The Neumann gap of a polyomino of 26 squares

· · · · · A · · · ·
· · · · · B · · · ·
· C D · · E F · G ·
· · H I J K L M N O
· · · P · · · Q · ·
· · · R S · · · · ·
T U V W · · · · · ·
· · · X Y Z · · · ·

With ∂ψ/∂n = 0 on the boundary of these 26 unit squares, the continuum −∇² has λ₁ = 0. Bound λ₂. Refine the bounds with high-order elements.

Bounds are rounded outwards (lower ones down, upper ones up). Widths come from the printed bounds.

Let m be the mean of ψ on a square. Over adjacent pairs, Σ(m − m′)² ≤ ∫|∇ψ|², and the variance within the squares is at most ∫|∇ψ|²/π². Adding the variances between and within them gives 1/λ₂ ≤ 1/a + 1/π², where a is the gap of the squares' graph Laplacian.

Dropping FL leaves a tree. Join every pair of squares by its path. By Cauchy–Schwarz, 26/a is at most the largest total length of the paths through one link.

link | smaller side | sizes | each side's summed distances to it | total length
IJ | ABEFGJKLMNOQ | 12, 14 | 36, 45 | 12×14 + 14×36 + 12×45 = 1212
JK | ABEFGKLMNOQ | 11, 15 | 25, 59 | 11×15 + 15×25 + 11×59 = 1189
IP | PRSTUVWXYZ | 10, 16 | 29, 54 | 10×16 + 16×29 + 10×54 = 1164
PR | RSTUVWXYZ | 9, 17 | 20, 70 | 9×17 + 17×20 + 9×70 = 1123
RW | TUVWXYZ | 7, 19 | 12, 88 | 7×19 + 19×12 + 7×88 = 977
KL | GLMNOQ | 6, 20 | 11, 82 | 6×20 + 20×11 + 6×82 = 832
LM | GMNOQ | 5, 21 | 6, 102 | 5×21 + 21×6 + 5×102 = 741
EK | ABEF | 4, 22 | 4, 91 | 4×22 + 22×4 + 4×91 = 540
MN | GNO | 3, 23 | 2, 124 | 3×23 + 23×2 + 3×124 = 487
VW | TUV | 3, 23 | 3, 113 | 3×23 + 23×3 + 3×113 = 477
WX | XYZ | 3, 23 | 3, 113 | 3×23 + 23×3 + 3×113 = 477
HI | CDH | 3, 23 | 3, 87 | 3×23 + 23×3 + 3×87 = 399
UV | TU | 2, 24 | 1, 136 | 2×24 + 24×1 + 2×136 = 344
XY | YZ | 2, 24 | 1, 136 | 2×24 + 24×1 + 2×136 = 344
BE | AB | 2, 24 | 1, 114 | 2×24 + 24×1 + 2×114 = 300
DH | CD | 2, 24 | 1, 110 | 2×24 + 24×1 + 2×110 = 292
TU | T | 1, 25 | 0, 160 | 25 + 160 = 185
YZ | Z | 1, 25 | 0, 160 | 25 + 160 = 185
GN | G | 1, 25 | 0, 148 | 25 + 148 = 173
NO | O | 1, 25 | 0, 148 | 25 + 148 = 173
AB | A | 1, 25 | 0, 138 | 25 + 138 = 163
CD | C | 1, 25 | 0, 134 | 25 + 134 = 159
MQ | Q | 1, 25 | 0, 128 | 25 + 128 = 153
EF | F | 1, 25 | 0, 116 | 25 + 116 = 141
RS | S | 1, 25 | 0, 106 | 25 + 106 = 131

So a ≥ 13/606 and λ₂ ≥ 0.0214. The full Laplacian has the diagonal (1, 2, 1, 2, 3, 2, 1, 2, 3, 2, 3, 3, 3, 3, 1, 2, 1, 3, 1, 1, 2, 2, 3, 2, 2, 1). With 0.0336 taken off it, the pivots are 0.966, 0.932, 0.966, 0.932, 1.89, 1.44, 0.966, 0.893, 1.85, 1.42, 1.54, 1.06, 2.02, 1.44, 0.271, 0.907, −0.272, 2.41, 0.552, 0.966, 0.932, 0.893, 1.12, 1.07, 1.04, 0.0012. Only Q's is negative, so a > 0.0336 and λ₂ ≥ 0.0334. From above, try a bilinear ψ with these corner values:

  ·   ·   ·   ·   · −16 −16   ·   ·   ·   ·
  ·   ·   ·   ·   · −16 −16   ·   ·   ·   ·
  ·   3   3   3   · −15 −15 −15 −23 −23   ·
  ·   3   3   3  −2 −10 −14 −17 −22 −23 −23
  ·   ·   3   4   1  −8 −14 −19 −21 −23 −23
  ·   ·   ·  10  12  14   · −20 −20   ·   ·
 24  23  22  18  16  14   ·   ·   ·   ·   ·
 24  23  22  21  21  23  24   ·   ·   ·   ·
  ·   ·   ·  22  22  23  24   ·   ·   ·   ·

Summed from A to Z, ∫|∇ψ|² = (0 + 6 + 0 + 0 + 94 + 24 + 4 + 4 + 124 + 472 + 160 + 106 + 84 + 16 + 0 + 460 + 10 + 232 + 40 + 6 + 6 + 60 + 106 + 6 + 16 + 6)/6 = 1021/3, ∫ψ² = (9216 + 8652 + 324 + 324 + 6604 + 8382 + 18634 + 382 + 142 + 1048 + 4840 + 9268 + 14082 + 17830 + 19044 + 1864 + 14404 + 7168 + 7072 + 19884 + 18228 + 15528 + 13048 + 16644 + 17830 + 19884)/36 = 135163/18 and ∫ψ = −7/4. Without its mean, ψ gives λ₂ ≤ 0.0454. On triangles of diameter h, Crouzeix–Raviart elements with Liu's correction, and conforming linear ones, give these lower and upper bounds:

h | edges | lower | upper | width/upper | time
1 | 182 | 0.0360 | 0.0459 | 22% | 20 ms
1/2 | 676 | 0.0386 | 0.0427 | 9.6% | 30 ms
1/4 | 2600 | 0.0397 | 0.0414 | 4.1% | 80 ms
1/8 | 10192 | 0.04026 | 0.04091 | 1.6% | 0.6 s (also bounding λ₃ to λ₆)

The finest mesh also proves λ₃ ≥ ρ = 0.131. For a normalized trial state u of energy Λ < ρ and a field σ with div σ = −Λu and σ·n = 0 on the walls, let η² = ∫|σ − ∇u|². Lehmann–Goerisch gives 1/λ₂ ≤ 1/Λ + ρη²/(Λ²(ρ − Λ)).

degree | triangles | η² | lower | upper Λ | width/upper | time
2 | 104 | 0.0013 | 0.0396 | 0.04151 | 4.6% | 20 ms
3 | 488, graded | 1.6×10⁻⁵ | 0.040571 | 0.040595 | 0.059% | 0.1 s
4 | 872, graded | 4.6×10⁻⁷ | 0.04058272 | 0.04058339 | 0.0017% | 0.3 s